Charge transfer with four strictly correlated electrons on 7 sites of a face-centred cubic lattice

A finite lattice model has four electrons, at most one per site. With coordinates in units of 1/√2, the sites are A (3,0,0), B (0,1,0), C (2,1,0), D (1,2,0), E (1,1,1), F (2,2,1), G (1,0,2). The screened pair energy 100 exp(−r/5)/r is rounded to w = 82, 53, 41, 34, 29 at squared distances r² = 1, 2, 3, 4, 5. For 0 ≤ x ≤ 0.6 the mean occupations are ρ = A 1 − x, B 0.4, C 0.65 − x, D 1 − x, E 0.4 + x, F 0.4 + x, G 0.15 + x. A plan is a mixture of configurations (lists of occupied sites) with these means, and V(x) is the least mean repulsion of any plan.

The pair energies are
   B  C  D  E  F  G
A 29 82 34 41 41 34
B    53 82 82 41 41
C       82 82 82 41
D          82 82 34
E             82 82
F                41

Lower bounds. For a potential u on the sites, let c be the least of repulsion minus summed u over the 35 configurations. Averaging over a plan gives V(x) ≥ c + Σ u_i ρ_i(x), a line of slope u_E + u_F + u_G − u_A − u_C − u_D. Each u below is optimal at the stated x, and a configuration that attains c is in brackets.
1. At x = 0, u = (41, 55, 149, 130, 96, 96, 0) has c = 362 − 375 = −13 (ABCD) and Σuρ = 366.65 − 128x, so V ≥ 353.65 − 128x.
2. At x = 0.6, u = (0, 48, 89, 82, 159, 96, 53) has c = 316 − 303 = 13 (ABEF) and Σuρ = 269 + 137x, so V ≥ 282 + 137x.
3. Lines 1 and 2 cross at x ≈ 0.27, where u = (17, 43, 96, 89, 96, 55, 0) has c = 350 − 245 = 105 (ABDE) and Σuρ = 246 − 51x, so V ≥ 351 − 51x.
4. Lines 1 and 3 cross at x ≈ 0.03, where u = (29, 43, 125, 106, 96, 84, 0) has c = 328 − 281 = 47 (ABCF) and Σuρ = 305.45 − 80x, so V ≥ 352.45 − 80x.
5. Lines 2 and 3 cross at x ≈ 0.37, where u = (0, 72, 96, 118, 154, 96, 41) has c = 316 − 322 = −6 (ABEF) and Σuρ = 315.35 + 77x, so V ≥ 309.35 + 77x.
6. Lines 3 and 5 cross at x ≈ 0.33, where u = (0, 72, 96, 118, 142, 84, 29) has c = 350 − 332 = 18 (ABDE) and Σuρ = 303.95 + 41x, so V ≥ 321.95 + 41x.
7. Lines 2 and 5 cross at x ≈ 0.46, where u = (0, 36, 89, 82, 147, 96, 41) has c = 316 − 279 = 37 (ABEF) and Σuρ = 257.6 + 113x, so V ≥ 294.6 + 113x.
8. Lines 3 and 6 cross at x ≈ 0.32, where u = (0, 43, 96, 89, 113, 55, 0) has c = 350 − 245 = 105 (ABDE) and Σuρ = 235.8 − 17x, so V ≥ 340.8 − 17x.
9. Lines 5 and 7 cross at x ≈ 0.41, where u = (0, 43, 96, 89, 154, 96, 41) has c = 316 − 293 = 23 (ABEF) and Σuρ = 274.75 + 106x, so V ≥ 297.75 + 106x.

Upper bounds. At both ends, and wherever the highest line changes, a plan attains it:
x = 0: 0.4 ACDE + 0.35 ABDF + 0.15 ACDG + 0.05 ABCD + 0.05 ACDF costs 0.4·403 + 0.35·309 + 0.15·307 + 0.05·362 + 0.05·403 = 353.65.
Lines 1 and 4, x = 1.2/48 = 0.025: 0.425 ACDE + 0.375 ABDF + 0.15 ACDG + 0.025 ABCF + 0.025 CDFG costs 0.425·403 + 0.375·309 + 0.15·307 + 0.025·328 + 0.025·362 = 350.45.
Lines 4 and 3, x = 1.45/29 = 0.05: 0.4 ACDE + 0.35 ABDF + 0.15 ACDG + 0.05 ADEF + 0.05 BCFG costs 0.4·403 + 0.35·309 + 0.15·307 + 0.05·362 + 0.05·299 = 348.45.
Lines 3 and 8, x = 10.2/34 = 0.3: 0.4 ADEF + 0.2 BCFG + 0.15 ADEG + 0.1 ABEF + 0.1 BCDG + 0.05 ACDE costs 0.4·362 + 0.2·299 + 0.15·307 + 0.1·316 + 0.1·333 + 0.05·403 = 335.7.
Lines 8 and 6, x = 18.85/58 = 0.325: 0.4 ADEF + 0.2 BCFG + 0.15 ADEG + 0.125 ABEF + 0.075 BCDG + 0.05 CDEG costs 0.4·362 + 0.2·299 + 0.15·307 + 0.125·316 + 0.075·333 + 0.05·403 = 335.275.
Lines 6 and 5, x = 12.6/36 = 0.35: 0.35 ADEF + 0.2 BCFG + 0.15 ABEF + 0.15 ADEG + 0.1 CDEG + 0.05 BDFG costs 0.35·362 + 0.2·299 + 0.15·316 + 0.15·307 + 0.1·403 + 0.05·321 = 336.3.
Lines 5 and 9, x = 11.6/29 = 0.4: 0.25 ADEF + 0.2 ABEF + 0.2 BCFG + 0.15 ADEG + 0.15 DEFG + 0.05 CDEG costs 0.25·362 + 0.2·316 + 0.2·299 + 0.15·307 + 0.15·403 + 0.05·403 = 340.15.
Lines 9 and 7, x = 3.15/7 = 0.45: 0.25 ABEF + 0.25 DEFG + 0.15 ADEF + 0.15 ADEG + 0.15 BCFG + 0.05 CEFG costs 0.25·316 + 0.25·403 + 0.15·362 + 0.15·307 + 0.15·299 + 0.05·410 = 345.45.
Lines 7 and 2, x = 12.6/24 = 0.525: 0.4 DEFG + 0.325 ABEF + 0.075 ADEG + 0.075 AEFG + 0.075 BCFG + 0.05 CEFG costs 0.4·403 + 0.325·316 + 0.075·307 + 0.075·321 + 0.075·299 + 0.05·410 = 353.925.
x = 0.6: 0.4 DEFG + 0.25 ABEF + 0.15 AEFG + 0.15 BEFG + 0.05 CEFG costs 0.4·403 + 0.25·316 + 0.15·321 + 0.15·369 + 0.05·410 = 364.2.
Mixing neighbouring plans attains it in between, so V is exact throughout. Its greatest sag below its end-to-end chord is 24.09, and relative to that the largest gap was 75% with 2 lines, 22% with 3 or 4, 6.9% with 5 or 6, 2.2% with 7 and 1.2% with 8.

At a kink two potentials are optimal, so their difference stops a combination of counts n from fluctuating:
x | slope | in every optimal plan
0.025 | −128 → −80 | n(EG) − n(CD) = −1
0.05 | −80 → −51 | 29n(CF) + 17n(D) + 12n(A) = 58, and also n(ACF) = 2
0.3 | −51 → −17 | n(E) − n(A) = 0
0.325 | −17 → 41 | n(AC) = 1
0.35 | 41 → 77 | n(EFG) = 2
0.4 | 77 → 106 | n(BD) = 1
0.45 | 106 → 113 | n(AFG) = 2
0.525 | 113 → 137 | n(BEG) = 2
For any bias b between −17 and 41, V(x) − bx is least at x = 0.325.